Bounds on the spin states of a linear bridge between two t₂g⁵ ions

The cluster has eight orbitals and 14 electrons, with model parameters in eV:
- ion A: orbitals xz, yz and xy at ε = −15, with yz raised by 0.3; U = 6, J = 1
- ligand L: orbitals x and y at ε = −8; U = 4, J = 0.8
- ion B: orbitals xz, yz and xy at ε = −15, with xz raised by 0.3; U = 6, J = 1
Each atom has Σ εᵢnᵢ + U Σ nᵢ↑nᵢ↓, plus Kanamori's (U − 5J/2)nᵢnⱼ − 2J Sᵢ·Sⱼ + J(c†ᵢ↑c†ᵢ↓cⱼ↓cⱼ↑ + h.c.) for each pair of its orbitals. The hopping −t Σσ (c†ᵢσ cⱼσ + h.c.) has t = 0.5 for A(xz)–L(x), A(yz)–L(y), B(xz)–L(x) and B(yz)–L(y).

E(S) is this finite model's lowest energy with total spin S, measured from −85.4 eV, the rounded minimum without hopping. Which spin is lowest, and how much of the Hilbert space does a proof need?

Bounds are rounded outwards (lower ones down, upper ones up, after a tiny safety margin that can shift even round values). Unless stated otherwise, differences and percentages come from the printed numbers, and those marked ≤ are rounded up.

Write n(s) for an atom with n electrons and spin s. The atomic multiplets used below are
- A: 4(1) at −36.7; 4(0) at −34.7; 5(1/2) at −34.7 and −34.4; 6(0) at −29.4
- L: 2(1) at −14.4; 2(0) at −12.8; 3(1/2) at −16; 4(0) at −16
- B: 4(1) at −36.7; 4(0) at −34.7; 5(1/2) at −34.7 and −34.4; 6(0) at −29.4

Sort the states of spin S into classes by the multiplet on each atom. If a state's parts have lengths xₖ, then ⟨H⟩ ≥ Σ fₖxₖ² − 2Σ τₖₗxₖxₗ, where fₖ is class k's atomic energy and τₖₗ, for l < k, is the norm of the hopping between two classes. So this comparison matrix's lowest eigenvalue bounds E(S) from below. H also conserves the parity of the electron count in each of {A(xz), L(x), B(xz)}, {A(yz), L(y), B(yz)}, A(xy) and B(xy), so each parity sector can have its own matrix, and E(S) is at least the least of their bounds. Numerically a lowest state lies in (odd, odd, even, even) for S = 0 and 1. There the matrix has nine classes for S = 0 and nine classes for S = 1.

class | A L B | f | τ to earlier rows, S = 0 | τ to earlier rows, S = 1 | x² at the bound, S = 1 | true weight
1 | 5(1/2) 4(0) 5(1/2) | 0 | – | – | 0.982 | 0.982
2 | 5(1/2) 4(0) 5(1/2) | 0.6 | – | – | 0.00001 | 0.00001
3 | 4(1) 4(0) 6(0) | 3.3 | no such state | – | 0.0002 | 0.0002
4 | 6(0) 4(0) 4(1) | 3.3 | no such state | – | 0.0002 | 0.0002
5 | 4(0) 4(0) 6(0) | 5.3 | – | no such state | – | –
6 | 5(1/2) 3(1/2) 6(0) | 5.3 | 0.500 to 1, 0.500 to 5 | 0.500 to 1, 0.500 to 3 | 0.009 | 0.009
7 | 6(0) 3(1/2) 5(1/2) | 5.3 | 0.500 to 1 | 0.500 to 1, 0.500 to 4 | 0.009 | 0.009
8 | 6(0) 4(0) 4(0) | 5.3 | 0.500 to 7 | no such state | – | –
9 | 5(1/2) 3(1/2) 6(0) | 5.6 | 0.500 to 2, 0.500 to 5 | 0.500 to 2, 0.500 to 3 | <10⁻⁵ | <10⁻⁵
10 | 6(0) 3(1/2) 5(1/2) | 5.6 | 0.500 to 2, 0.500 to 8 | 0.500 to 2, 0.500 to 4 | <10⁻⁵ | <10⁻⁵
11 | 6(0) 2(1) 6(0) | 12.2 | no such state | 0.500 to 6, 0.500 to 7, 0.500 to 9, 0.500 to 10 | 0.00006 | 0.00006
12 | 6(0) 2(0) 6(0) | 13.8 | 0.500 to 6, 0.500 to 7, 0.500 to 9, 0.500 to 10 | no such state | – | –

With their entries unrounded, the matrices' lowest eigenvalues are at least −0.094155 and −0.094738. Next, keep all states below a cut in f. Alone they give an upper bound. Keeping their coupling to the rest, whose own block is replaced by floors from its comparison matrix, gives a lower bound. For S = 1 the cuts keep 9, 27 and 27 of 28 states. The last row is a verified diagonalization, and the others took 0.1 s in all.

method | E(0) | E(1)
classes by charge alone | ≥ −0.09563 | ≥ −0.09675
classes by multiplet | ≥ −0.11198 | ≥ −0.10963
classes by multiplet and parity | ≥ −0.09416 | ≥ −0.09474
cut at 1 eV | [−0.09416, 0.00001] | [−0.09474, 0.00001]
cut at 6 eV | [−0.09416, −0.09351] | [−0.09474, −0.09399]
cut at 10 eV | [−0.09416, −0.09351] | [−0.09474, −0.09399]
all states | [−0.094155, −0.094154] | [−0.094738, −0.094737]

For S = 1 the multiplet bound in the sector shown is tight to 10⁻⁶ eV before rounding. Finer classes needn't help: for S = 0 and 1, splitting the charge classes by multiplet lowers the bound. The ground state is a triplet, and the singlet is 0.582 to 0.584 meV higher. Given its upper bound, the rows down to classes by multiplet and parity already exclude the other spin shown.

With every hopping scaled, the bound by multiplet and parity and a numerical eigenvector give these brackets.

factor | E(0) | E(1) | width/|E(1)|
0.25 | [−0.00590, −0.00589] | [−0.00590, −0.00589] | ≤0.17%
0.5 | [−0.02358, −0.02357] | [−0.02361, −0.02360] | ≤0.05%
1.5 | [−0.21142, −0.21141] | [−0.21435, −0.21434] | ≤0.01%
2 | [−0.37524, −0.37523] | [−0.38450, −0.38449] | ≤0.01%